Two unequal rooms joined by two doors

The hard box 0 < x < 11, 0 < y < 3 has a thin hard wall at x = 6, open for 0 < y < 1 and 2 < y < 3. Bound the lowest levels of the continuum −∇².

Bounds, including those on the lowest level's shift, are rounded outwards (lower ones down, upper ones up). Gaps, percentages and the shift come from the printed numbers.

Without the wall, the first levels are 130π²/1089 = 1.178 and 157π²/1089 = 1.423. With the doors shut, the first is 5π²/36 = 1.3707784. At energy E, the mode sin qy with q = mπ/3 has κ = √(q² − E), and with unit value at the wall and zero at both ends, its slope drops there by D = κ(coth 6κ + coth 5κ).

Weinstein's method lowers the levels by relaxing ψ = 0 on the wall to the single condition ∫gψ dy = 0. Take g = 3 on (1, 1.25), 2 on (1.25, 1.75) and 3 on (1.75, 2), so that G = ∫g sin qy dy = [3 cos(q) − cos(5q/4) + cos(7q/4) − 3 cos(2q)]/q. At E = 1.36:

m | κ | D | G | G²/D ≤
1 | 0.513203i | −9.008 | 2.3705 | −0.6238
3 | 2.917 | 5.834 | −1.4597 | 0.3653
5 | 5.104 | 10.21 | 0.204 | 0.0041
7 | 7.237 | 14.47 | 0.6728 | 0.0313
9 | 9.352 | 18.70 | −0.7867 | 0.0331
11 | 11.46 | 22.92 | 0.305 | 0.0041
13 | 13.564 | 27.13 | 0.258 | 0.0025
15 | 15.665 | 31.33 | −0.472 | 0.0072
17 | 17.764 | 35.53 | 0.277 | 0.0022
19 | 19.863 | 39.73 | 0.054 | 0.0001

The modes that the table skips have G = 0. The later terms add at most 0.0048, for a total of at most −0.1691. A negative total means that the constraint removes the one level below E, so λ₁ ≥ 1.36. From above, let ψ solve −∇²ψ = Eψ in each room. Across the doors it is piecewise linear, with 0 at the ends and 1 at 0.5 and 1 at 2.5. Its transform is F = [4 sin(q/2) − 2 sin(q) − 2 sin(2q) + 4 sin(5q/2)]/q². At E = 1.37:

m | κ | D | F | F²D ≤
1 | 0.52285494i | −118.05 | 0.4887 | −28.19
3 | 2.9154 | 5.831 | 0.811 | 3.84
5 | 5.103 | 10.21 | 0.272 | 0.76
7 | 7.236 | 14.47 | −0.139 | 0.28
9 | 9.352 | 18.70 | −0.090 | 0.16
11 | 11.46 | 22.92 | −0.004 | 0.01
13 | 13.563 | 27.13 | 0.003 | 0.01
15 | 15.664 | 31.33 | 0.032 | 0.04
17 | 17.764 | 35.53 | 0.0236 | 0.02
19 | 19.86 | 39.72 | −0.019 | 0.02

The modes that the table skips have F = 0. The later terms add at most 0.05, for a total of at most −23. This has the sign of ∫|∇ψ|² − Eψ², so λ₁ ≤ 1.37. With several functions of each kind the sums become matrices, whose negative eigenvalues count the levels. The first row below starts afresh, with a constant g on each piece of wall and a single hat function in each door, and later rows subdivide these, most finely near the wall's tips.

functions g, ψ | λ₁ | λ₂ | λ₃ | λ₄ | λ₁'s gap/shift | time
1, 2 | 1.3625 to 1.3665 | 1.479 to 1.485 | 2.159 to 2.176 | 2.621 to 2.646 | 57% | 0.1 s
4, 4 | 1.3630 to 1.3649 | 1.479 to 1.483 | 2.161 to 2.170 | 2.625 to 2.637 | 27% | 0.1 s
8, 10 | 1.36355 to 1.36403 | 1.480 to 1.482 | 2.164 to 2.166 | 2.628 to 2.632 | 6.9% | 0.2 s
18, 24 | 1.363755 to 1.363792 | 1.480 to 1.481 | 2.164 to 2.165 | 2.629 to 2.630 | 0.53% | 0.2 s

The shift of λ₁ from the shut room is 0.006986 to 0.007024, and the table divides by the first. That is 3.6% of what removing the wall would give, with 67% of it open.